Relaxation rate of a birth–death process with mate-limited reproduction

A count n = 0, 1, 2, … rises by one at rate b(n) = 6/(n + 3) + 2n²/(n + 5) (self-repressed production + mate-limited reproduction) and falls by one at rate d(n) = 4n (decay). Bound the generator's gap Δ, with no cut-off on n.

Bounds are rounded outwards (lower ones down, upper ones up), and the constant B in Hardy's inequality is rounded up. Percentages come from the printed bounds.

For any observable f, the differences f(n+1) − f(n) decay under a tridiagonal matrix whose row n is −d(n), a(n) = b(n) + d(n+1), −b(n+1). Constants drop out, so its lowest level is Δ. A positive trial vector with successive ratios v(n) gives Chen's Barta-type bound Δ ≥ inf κ(n), κ = a(n) − d(n)/v(n−1) − b(n+1)v(n).
With v = 1, κ = (2n⁴ + 36n³ + 294n² + 1100n + 1500)/[(n + 5)(n + 6)(n + 4)(n + 3)], and runs 25/6, 3.49, 3.09, 2.84, 2.66, 2.54, …. Its infimum is the limit n → ∞, so Δ ≥ 2.
With v = 5/4, κ = (3n⁵ + 94n⁴ + 937n³ + 4636n² + 12100n + 13350)/[10(n + 5)(n + 6)(n + 4)(n + 3)], and runs 89/24, 389/105, 3.88, 4.13, 4.43, 625/132, …. Its least value is at n = 1, so Δ ≥ 389/105.

From π(n+1)/π(n) = b(n)/d(n+1), the equilibrium π runs 0.609, 0.304, 0.070, 0.014, 0.0028, …, with median 0. Hardy's inequality gives Δ ≥ 1/(4B), where B is the largest product of a tail's probability and the resistance Σ1/(πb) between it and the median. From the unrounded π, the largest is 0.391 × 0.821 for n ≥ 1. So Δ ≥ 1/(4 × 0.322) ≥ 0.776.

To force κ ≥ x, take p(n) = b(n+1)v(n) from the pivots p(n) = a(n) − x − b(n)d(n)/p(n−1):
n | b | d | a | p at x = 3.78, rounded down | at 3.79, up
0 | 2 | 0 | 6 | 2.22 | 2.21
1 | 11/6 | 4 | 59/6 | 2.75 | 2.73
2 | 82/35 | 8 | 502/35 | 3.74 | 3.69
3 | 3.25 | 12 | 19.25 | 5.04 | 4.9
4 | 278/63 | 16 | 1538/63 | 6.62 | 6.22
5 | 5.75 | 20 | 29.75 | 8.59 | 7.48
6 | 238/33 | 24 | 1162/33 | 11.2 | 8.29
7 | 263/30 | 28 | 1223/30 | – | 7.37
8 | 1486/143 | 32 | 6634/143 | – | −2.51
As p(6) ≥ (5/4)b(7), continue with v = 5/4. Then κ(7 + j) − 3.78 ≥ (15j⁵ + 806j⁴ + 16501j³ + 161696j² + 759716j + 1370360)/[50(j + 11)(j + 10)(j + 12)(j + 13)] ≥ 0, so Δ ≥ 3.78. The pivot −2.51 shows that a finite block has a level at or below 3.79, so Δ ≤ 3.79.

The same two tests, with x optimized:
pivots kept | tail v | Δ ≥ | Δ ≤ | width over the best upper bound | seconds
2 | 6/5 | 3.755 | 4.60 | 22% | 0.1
4 | 8/7 | 3.7809 | 3.93 | 3.9% | 0.2
6 | 10/9 | 3.78464 | 3.811 | 0.70% | 0.1
8 | 11/10 | 3.78509 | 3.7900 | 0.13% | 0.1
10 | 11/10 | 3.78521 | 3.78616 | 0.025% | 0.2
12 | 11/10 | 3.78524 | 3.78544 | 0.0053% | 0.2
14 | 11/10 | 3.78525 | 3.78530 | 0.0013% | 0.2

So 3.78525 ≤ Δ ≤ 3.78530, a width of 0.0013% of the upper bound. Hardy reaches 21% of that bound, and v = 5/4 reaches 98%. The test function n has ⟨b⟩/Var n ≈ 2.00/0.523, about 1.01 times that bound (uncertified).